Is there a gap in a qubit chain with the moves 0010 ↔ 1010 and 0011 ↔ 0101?

Each site of an infinite chain has the states |0⟩, |1⟩, and H = Σhᵢ, where hᵢ acts on 4 consecutive sites as P₁ + P₂ + P₃, with orthogonal projectors on
P₁: |0010⟩ − |1010⟩
P₂: 2|0011⟩ − |0101⟩
P₃: the span of |0001⟩, |0110⟩, |1111⟩
Bound Δ, the infimum of the positive spectrum over all finite defects and domain walls between zero-energy states.

All bounds are rounded outwards (lower ones down, upper ones up). The percentage width comes from the printed bounds, as does the percentage after “at least”, which is rounded down.

Up to period 3, the repeating pattern on which no term acts is 0.

Upper bounds. H maps a finite defect in such patterns only to other shapes and positions of it, and any positive level among these is at least Δ. A search of hundreds of defects for low levels gave this example:
- …000 100000001 000… reaches more than 1000 shapes. Keeping 3, 10, 40, 200, 1000 of them, always adding the narrowest neighbour (widths up to 9, 9, 9, 10, 13), and minimizing ⟨H²⟩/⟨H⟩, which ignores zero modes, gives Δ ≤ 2.82, 1.19, 1.17, 1.17, 1.17.

On 5 sites, h₁+h₂ splits the strings on which it acts into connected classes:
00001 (and 6 more with this spectrum): 1
00010 00110 01010: [[15,0,−5], [0,18,−4], [−5,−4,7]]/10, characteristic polynomial (x − 2)(5x² − 10x + 3), eigenvalues (5 − √10)/5, (5 + √10)/5, 2
00011 00101 10011 10101: [[18,−4,0,0], [−4,7,0,−5], [0,0,8,−4], [0,−5,−4,7]]/10, characteristic polynomial 25x⁴ − 100x³ + 125x² − 50x + 2, eigenvalues 0.0449, 0.704, 1.30, 1.96
00100 10100 (and 2 more with this spectrum): [[1,−1], [−1,1]]/2, eigenvalues 0, 1
11111: 2

On 7 sites, h₁+h₂+h₃+h₄ has these lowest classes:
the 10 strings connected to 0000010: eigenvalues 0.320, 0.656, 1.12, 1.26, …
the 10 strings connected to 0000011: eigenvalues 0.301, 1, 1.03, 1.49, …
0000111 0001011 0011011 0100111 0101011: [[18,−4,0,0,0], [−4,17,0,0,−5], [0,0,18,0,−4], [0,0,0,8,−4], [0,−5,−4,−4,9]]/10, characteristic polynomial (x − 1)(125x⁴ − 750x³ + 1545x² − 1210x + 238), eigenvalues 0.289, 1, 1.48, 1.94, …
0001111 0010111 1001111 1010111: [[28,−4,0,0], [−4,7,0,−5], [0,0,18,−4], [0,−5,−4,7]]/10, characteristic polynomial 25x⁴ − 150x³ + 285x² − 180x + 18, eigenvalues 0.122, 1.05, 1.95, 2.88
0011110 0101110: [[9,−2], [−2,1]]/5, characteristic polynomial 5x² − 10x + 1, eigenvalues (5 − 2√5)/5, (5 + 2√5)/5
0100100 0110100 (and 2 more with this spectrum): [[1,−1], [−1,3]]/2, characteristic polynomial 2x² − 4x + 1, eigenvalues (2 − √2)/2, (2 + √2)/2
1000111 1001011 1100111 1101011 (and 1 more with this spectrum): [[18,−4,0,0], [−4,7,0,−5], [0,0,8,−4], [0,−5,−4,7]]/10, characteristic polynomial 25x⁴ − 100x³ + 125x² − 50x + 2, eigenvalues 0.0449, 0.704, 1.30, 1.96

Lower bounds. Let εₘ be the least nonzero level of m consecutive terms with open ends. Terms more than 3 apart commute, so their products are ≥ 0, and ‖h‖ ≤ 1. Squaring the block and adding its translates, as Knabe did, then gives Δ ≥ (mεₘ − 3²)/(m − 3), which no length below makes positive. More flexibly, a semidefinite program makes Σᵢⱼhᵢhⱼ/(m − |i − j|) − γΣhᵢ/m + Y⊗1 − 1⊗Y ≥ 0 on the block, where Y acts on the excited states of m − 1 terms, within each class of strings that they connect. Over all translates Y cancels and only distant products are missing, so H² ≥ γH and Δ ≥ γ.
m | largest matrix | εₘ ≥ | in the class of | unknowns in Y | γ | seconds
4 | 10 | 0.0448 | 1000111 | 92 | fails (≈ −0.086) | 0.07
5 | 22 | 0.0448 | 11000111 | 286 | 0.229 | 0.4
6 | 56 | 0.1055 | 001111000 | 935 | 0.292 | 0.9
7 | 118 | 0.1055 | 0011110000 | 3833 | 0.292 | 9.8
8 | 236 | 0.1055 | 00111100000 | – | not run | 0.3

What mattered at m = 6. Each version of that inequality is limited by a worst block state (uncertified), whose products at distance 0, 1, … add up to about the best γ, in units of its energy. With Y = 0 it has 25.0, 12.5, 12.5, 25.0, 12.5, 12.5% of its energy on successive terms (averaged over degenerate states), whereas Y forces equal shares.
version | % of its energy in the leading parts of h | products by distance | γ
Y = 0 | P₁: 50, P₃: 50 | 1.000, ≈0, ≈0, −1.414, ≈0, ≈0 | none
no products beyond distance 3 | P₃: 46, P₁: 30, P₂: 24 | 1.000, −0.075, −0.307, −0.436 | 0.182
full | P₁: 50, P₃: 50 | 1.000, ≈0, ≈0, −0.707, ≈0, ≈0 | 0.292

So 0.292 ≤ Δ ≤ 1.17, a width of 75% of the upper bound. The level ε₈ ≤ 0.1056, with 50, ≈0, 50, ≈0, ≈0, ≈0, ≈0, ≈0% of its energy on successive terms (averaged over its degenerate states), lies at least 63% below Δ: the ends put it inside the bulk gap.